The transverse-field Ising model on a polyhedron of 4 triangles and 6 quadrilaterals, at Γ = 1

With Pauli matrices on 10 sites, H = C − Γ Σ Xᵢ and C = Σ J ZᵢZⱼ over 18 bonds:
J = −1 on the path 1–2–…–10, 1–7, 1–9, 2–10, 3–7, 3–10, 4–7, 5–10, 6–8, 8–10
Bound the lowest energy E₀.

Bounds are rounded outwards (lower ones down, upper ones up), and the values g(b) are rounded down before they are summed. Errors come from the printed bounds.

C is least, −18, in 2 configurations, such as all up. So −18 − 10×1 = −28 ≤ E₀ ≤ −18. Give each site half of its bonds' energy, of size at most ½Σ|J|. Xᵢ anticommutes with that, so E₀ ≥ −6×√(1² + 1.5²) − 2×√(1² + 2²) − 2×√(1² + 2.5²) ≥ −20.674.

No off-diagonal element is positive, so E₀ ≥ min Hψ/ψ over configurations, for any ψ > 0 (Barta). Take ψ = r^(C/2) with r = 0.657. If flipping site i raises C by 2bᵢ, then Hψ/ψ = Σ g(bᵢ) with g(b) = −b/2 − 0.657ᵇ, which is at least −2.623 at b = 5, −2.187 at 4, −1.784 at 3, −1.432 at 2, −1.157 at 1, −1 at 0, −1.023 at −1, −1.317 at −2, −2.027 at −3, −3.368 at −4, −5.67 at −5. The worst configuration at each value of C:
C | configurations | down spins of the worst | Hψ/ψ
−18 | 2 | {} | 2g(5) + 2g(4) + 6g(3) ≥ −20.324
−12 | 12 | {1} | g(5) + 2g(4) + 4g(3) + 2g(1) + g(−3) ≥ −18.474
−10 | 12 | {3} | g(4) + 6g(3) + 2g(1) + g(−4) ≥ −18.573
−8 | 16 | {7} | g(5) + 3g(3) + 2g(2) + 3g(1) + g(−5) ≥ −19.98
−6 | 66 | {4,6} | g(5) + 3g(3) + 2g(2) + g(1) + g(−1) + 2g(−3) ≥ −17.073
−4 | 136 | {1,3} | g(4) + 3g(3) + 3g(1) + g(−1) + g(−3) + g(−4) ≥ −17.428
−2 | 170 | {5,7} | 3g(3) + 2g(2) + g(1) + 2g(−1) + g(−3) + g(−5) ≥ −19.116
0 | 176 | {1,4,6} | g(5) + 2g(2) + 2g(1) + 2g(−1) + 3g(−3) ≥ −15.928
2 | 180 | {1…6,8,9} | 6g(1) + 2g(0) + 2g(−5) ≥ −20.282
4 | 140 | {2,7,9} | g(3) + 3g(1) + 2g(0) + 3g(−3) + g(−5) ≥ −19.006
6 | 72 | {1,3,4,5,6,8} | 3g(1) + 3g(−1) + 2g(−2) + g(−3) + g(−5) ≥ −16.871
8 | 32 | {1,3,4,6,8} | g(1) + 5g(−1) + 2g(−2) + g(−3) + g(−5) ≥ −16.603
10 | 10 | {2,5,7,9} | 2g(0) + 3g(−1) + 4g(−3) + g(−5) ≥ −18.847
So Barta's bound is E₀ ≥ −20.324.

The eigenvector certifies −19.45682 ≤ E₀ ≤ −19.45681. It has mean X ≈ 0.29, and weight ≈ 0.80 on the 2 minima of C. Optimized Barta and Rayleigh bounds, with sizes counted after symmetry, and errors from that upper end relative to the 1.45681 that it gains below −18:
  log ψ ∝ C (1 parameter): −20.316 (59%) and −19.205 (17%)
  a weight per bond (5 parameters): −20.028 (39%) and −19.228 (16%)
  + ZᵢZⱼ at distance 2 (14 parameters): −19.604 (10%) and −19.393 (4.4%)
  + all ZᵢZⱼ (16 parameters): −19.571 (7.8%) and −19.398 (4.0%)
  + any function of each bᵢ (23 parameters, 0.2 s): −19.473 (1.1%) and −19.4516 (0.36%)
Minimizing ⟨H⟩ subject only to ⟨O†O⟩ ≥ 0 needs no enumeration. It gives −19.658 (14%; 52 moments) with O spanned by 1 and single Paulis, −19.658 (14%; 118 moments) with bond ZZ too and −19.4660 (0.63%; 790 moments, 0.8 s) with all bond strings.

The two simple lower bounds at other fields, each retuned:
Γ | anticommutation ≥ | r | Barta ≥ | E₀ ≤
0.25 | −18.19 | 0.49 | −18.22 | −18.09
3 | −35.15 | 0.84 | −34.17 | −31.96
10 | −101.69 | 0.9499 | −101.19 | −100.46